¹⁸⁹Pb in the i13/2–p3/2–f5/2–p1/2 shell model with a Gaussian force, spin 11/2

¹⁸⁹Pb is modelled as seven neutrons outside an inert ¹⁸²Pb core, in the finite basis of the orbits 0i13/2, 2p3/2, 1f5/2 and 2p1/2 at ε = 0, 0.7, 1 and 1.6 MeV. They interact only through the force v exp(−r₁₂²/b²), for oscillator orbitals of length b, with v = −24 MeV in spin singlets and 0 MeV in triplets. Bound E, the lowest of the 2,751 levels with spin I = 11/2 and either parity.

Bounds are rounded outwards (lower ones down, upper ones up). Gaps come from the printed numbers.

Some diagonal elements of the interaction V, in MeV:
i13/2–i13/2, J = 0, 2, 4, 6, 8, 10, 12: −1.05, −0.63, −0.33, −0.21, −0.14, −0.10, −0.09
i13/2–p3/2, J = 5…8: −0.40, −0.05, −0.15, 0
i13/2–f5/2, J = 4…9: −0.02, −0.06, −0.04, −0.13, −0.07, −0.48
p3/2–p3/2, J = 0, 2: −1.03, −0.33
p3/2–f5/2, J = 1…4: 0, −0.12, −0.08, −0.48
f5/2–f5/2, J = 0, 2, 4: −0.75, −0.30, −0.13
Between J = 0 pairs in i13/2, p3/2, f5/2, p1/2, V ≈ [−1.05, −0.19, −0.34, −0.13; −0.19, −1.03, −0.38, −0.73; −0.34, −0.38, −0.75, −0.27; −0.13, −0.73, −0.27, −0.51].

Average over all determinants of (i13/2)⁷. Pair counts times means of the unrounded V are 21·(−0.182) for i13/2–i13/2. With Σε = 0, this centroid, taken without regard to spin, is −3.82.

H is the sum over 21 pairs of V + (ε₁ + ε₂)/6, whose lowest eigenvalues are at least −1.648 (J = 0⁺), −0.915 (J = 2⁺), −0.892 (J = 0⁺) and −0.578 (J = 2⁺). So E ≥ 21·(−1.648) ≥ −34.61. By Sasaki's bound one pair state holds at most (7 − 1)/2 = 3 pairs, so filling the multiplets gives E ≥ 3·(−1.648) + 15·(−0.915) + 3·(−0.892) ≥ −21.35.

Minimizing ⟨H⟩ over two-body density matrices that obey necessary conditions gives a lower bound. Coupled to good angular momentum, the matrix has 67 entries, with ⟨I²⟩ = 143/4 (which fixes the spin only on average). D, Q and G require ⟨O†O⟩ ≥ 0 for O = aa, a†a† and a†a, and T1 and T2 require ⟨O†O + OO†⟩ ≥ 0 for a†a†a† and a†a†a, in blocks labelled by the rank and parity of O. Where a row's optimum clearly violates a block not yet imposed, one is named.
conditions | blocks, largest size | E ≥ | gap | violated eigenvalue | time
D | 15, 6 | −28.54 | 1802% | G(1⁺): −4.4 | 30 ms
DQ | 30, 6 | −26.63 | 1655% | G(1⁺): −2.5 | 50 ms
DG | 35, 9 | −6.00 | 68% | T2(11/2⁺): −0.22 | 70 ms
DQG | 50, 9 | −6.00 | 68% | T2(11/2⁺): −0.22 | 90 ms
+T1 | 80, 16 | −6.00 | 68% | T2(11/2⁺): −0.14 | 0.2 s
+T2 | 115, 50 | −5.82 | 54% | – | 1 s
From above, diagonalization in the better parity sector (13,726 states, 1 s) gives −5.12. So −5.82 ≤ E ≤ −5.12 MeV, with the lower bound from the +T2 row, whose own certificate isn't printed. Gaps to that upper bound are shares of 1.30 MeV, the trial state's gain below the centroid.

In the trial state, the DQG certificate's squares make up its gap of 0.88 MeV (G 81%, D 19%). Of its 20 G blocks, these matter most. Listed, from unrounded values, are the lowest eigenvalue at the DQ optimum, the MeV lost if the block is dropped, its squares' value in the trial state, and the main transitions in its leading square.
block | eigenvalue | loss | value | transitions
(1⁺) | −2.50 | 3.8 | 0.04 | 27% p3/2→p3/2, 25% f5/2→f5/2, 16% p1/2→p3/2
(3⁺) | −2.50 | 0.19 | 0.14 | 71% i13/2→i13/2, 19% p3/2→p3/2, 4% f5/2→f5/2
(4⁻) | −0.52 | 0.15 | 0.07 | 91% f5/2→i13/2, 9% i13/2→f5/2
(5⁺) | −1.53 | 0.14 | 0.19 | 98% i13/2→i13/2
(5⁻) | −0.64 | 0.057 | 0.06 | 52% p3/2→i13/2, 35% f5/2→i13/2, 10% i13/2→p3/2
(6⁻) | −0.64 | 0.025 | 0.05 | 53% p1/2→i13/2, 25% f5/2→i13/2, 14% p3/2→i13/2
(2⁺) | −2.50 | 0.020 | 0.003 | 26% p1/2→p3/2, 24% f5/2→p3/2, 15% p1/2→f5/2
(7⁺) | −0.22 | 0.0064 | 0.12 | 100% i13/2→i13/2

The orbits' occupations (uncertified), and the number of pairs in the fullest J = 0 state:
optimum | i13/2 | p3/2 | f5/2 | p1/2 | pairs
DQ | 2.16 | 2.00 | 1.84 | 1.00 | 16.62
DQG | 5.84 | 0.55 | 0.48 | 0.13 | 2.39
+T1 | 5.65 | 0.67 | 0.53 | 0.16 | 2.44
+T2 | 6.23 | 0.38 | 0.33 | 0.07 | 2.34
diagonalization | 6.66 | 0.17 | 0.14 | 0.03 | 0.96

The lowest level of each of these spins, with the same H, has these two lower bounds and upper bound:
I | DQG | +T2 | E ≤
1/2 | −6.10 | −5.95 | −4.48
3/2 | −6.10 | −5.94 | −4.84
5/2 | −6.08 | −5.93 | −4.79
7/2 | −6.06 | −5.90 | −4.73
9/2 | −6.04 | −5.86 | −4.93
11/2 | −6.00 | −5.82 | −5.12
13/2 | −5.97 | −5.76 | −5.39
These figures can't order I = 1/2, 3/2, 5/2, 7/2, 9/2 or 11/2 against I = 13/2.